4 to 62 fermions held together by a Gaussian well

N identical fermions move in the three-dimensional continuum at zero total momentum, with H = Σpᵢ²/2m + Σv(rᵢⱼ) over all pairs and v(r) = −8 exp(−r²). Units are ħ = m = 1. They have two spin states. Bound the bottom E of the spectrum when these hold 2 + 2, 4 + 1, 9 + 8 or 35 + 27 particles.

Bounds are rounded outwards (lower ones down, upper ones up), with each boson energy in the summary rounded up. Gaps come from the printed numbers.

Pairs. At zero total momentum H is the sum over pairs of ap² + v with a = 2/N (Hall–Post), so an even pair is above that operator's lowest even level, and an odd pair above its lowest odd one (0 if there is none). Even pairs outnumber odd ones by at most Σ(column − row) over the Young diagram whose columns are the spin populations.
Stars. H is also half the sum, over each choice of a central particle, of the others moving independently around it in ap² + v with a = 1/(N − 1) (Lévy-Leblond). They must fill its levels by Pauli's rule. Let Fₙ be the sum of the lowest n states; labels such as 1p count the levels within a partial wave. A spin state with n particles then contributes [(N − n)Fₙ + nFₙ₋₁]/2.
Upper bounds come from determinants of oscillator orbitals, the lowest being exp(−r²/2s), filled in the order x, y, z, xx, xy, xz, yy, …. With Q quanta, their internal kinetic energy is (Q + (3/2)(N − 1))/2s, and their potential energy is a sum of Talmi integrals Iₖ, the means of v in the densities r²ᵏ exp(−r²/2s). As v is concave in r², any tangent α + λr² lies above it, and that solvable problem bounds E from the same side (envelope theory).

N = 2 + 2. At a = 1/2 the even and odd levels are at least −2.996 and −0.523. The diagram gives 0, so at least 3 of the 6 pairs are odd, and E ≥ 3 × (−2.996) + 3 × (−0.523) ≥ −10.56. At a = 1/3 the lowest states are at or above −3.757 (1s) and −1.453 (1p ×3), so E ≥ 2 F₂ + 2 F₁ = 2 × (−5.210) + 2 × (−3.757) ≥ −17.94. The determinant has Q = 2 and ⟨H⟩ = 3.25/s + (11/4)I₀ + (5/2)I₁ + (3/4)I₂. At s = 0.236, I₀, I₁, … ≈ −4.4795, −3.0431, −2.0673, so ⟨H⟩ ≈ 13.771 − 21.477 and E ≤ −7.70. The tangent at r = 0.903 has α ≈ −6.426 and λ ≈ 3.540, so E ≤ 6α + 6.5√(8λ) ≤ −3.96.

N = 4 + 1. At a = 2/5 the even and odd levels are at least −3.425 and −1.027. The diagram gives −5, so on average at least 7.5 of the 10 pairs are odd, and E ≥ 2.5 × (−3.425) + 7.5 × (−1.027) ≥ −16.27. At a = 1/4 the lowest states are at or above −4.246 (1s) and −2.120 (1p ×3), so E ≥ 0.5 F₄ + 2 F₃ + 2 F₁ = 0.5 × (−10.606) + 2 × (−8.486) + 2 × (−4.246) ≥ −30.77. The determinant has Q = 3 and ⟨H⟩ = 4.5/s + (5/2)I₀ + (15/2)I₁. At s = 0.191, I₀, I₁, … ≈ −4.924, −3.563, so ⟨H⟩ ≈ 23.56 − 39.03 and E ≤ −15.47. The tangent at r = 0.85 has α ≈ −6.6907 and λ ≈ 3.8843, so E ≤ 10α + 9√(10λ) ≤ −10.81.

N = 9 + 8. At a = 2/17 the even and odd levels are at least −5.317 and −3.693. The diagram gives −56, so at least 96 of the 136 pairs are odd, and E ≥ 40 × (−5.317) + 96 × (−3.693) ≥ −567.3. At a = 1/16 the lowest states are at or above −5.999 (1s), −4.749 (1p ×3), −3.669 (2s) and −3.571 (1d ×5), so E ≥ 4 F₉ + 9 F₈ + 4 F₇ = 4 × (−38.199) + 9 × (−34.628) + 4 × (−31.057) ≥ −588.7. The determinant has Q = 24 and ⟨H⟩ = 24/s + (187/8)I₀ + (619/8)I₁ − (95/8)I₂ + (305/8)I₃ + 9I₄. At s = 0.0858, I₀, I₁, … ≈ −6.30842, −5.38445, −4.59581, −3.92268, −3.34814, so ⟨H⟩ ≈ 279.72 − 689.19 and E ≤ −409.4. The tangent at r = 0.675 has α ≈ −7.384 and λ ≈ 5.072, so E ≤ 136α + 48√(34λ) ≤ −373.8.

N = 35 + 27. At a = 1/31 the even and odd levels are at least −6.538 and −5.605. The diagram gives −919, so at least 1405 of the 1891 pairs are odd, and E ≥ 486 × (−6.538) + 1405 × (−5.605) ≥ −11053. At a = 1/61 the lowest states are at or above −6.945 (1s), −6.263 (1p ×3), −5.623 (2s), −5.598 (1d ×5), −4.993 (2p ×3), −4.951 (1f ×7), −4.408 (3s), −4.383 (2d ×5) and −4.323 (1g ×9), so E ≥ 13.5 F₃₅ + 17.5 F₃₄ + 17.5 F₂₇ + 13.5 F₂₆ = 13.5 × (−174.213) + 17.5 × (−169.890) + 17.5 × (−139.629) + 13.5 × (−135.306) ≥ −9596. The determinant has Q = 178 and ⟨H⟩ = 134.75/s + ⟨V⟩. At s = 0.0409, ⟨H⟩ ≈ 3295 − 10862 and E ≤ −7567. The tangent at r = 0.576 has α ≈ −7.6460 and λ ≈ 5.7412, so E ≤ 1891α + 269.5√(124λ) ≤ −7267.

Summary. The first bound puts every pair in the even level. The gap is between the best lower bound and the upper one, relative to the size of the lower bound.
N | no Pauli rule | parity | stars | upper bound | gap
2 + 2 | −17.98 | −10.56 | −17.94 | −7.70 | 27% (parity)
4 + 1 | −34.25 | −16.27 | −30.77 | −15.47 | 4.9% (parity)
9 + 8 | −723.2 | −567.3 | −588.7 | −409.4 | 28% (parity)
35 + 27 | −12364 | −11053 | −9596 | −7567 | 21% (stars)
Subtracting the energy of a Gaussian state of as many bosons proves that antisymmetry costs at least −10.56 + 17.77 = 7.21 for N = 4, −16.27 + 34.00 = 17.73 for N = 5, −567.3 + 722.5 = 155.2 for N = 17 and −9596 + 12361 = 2765 for N = 62.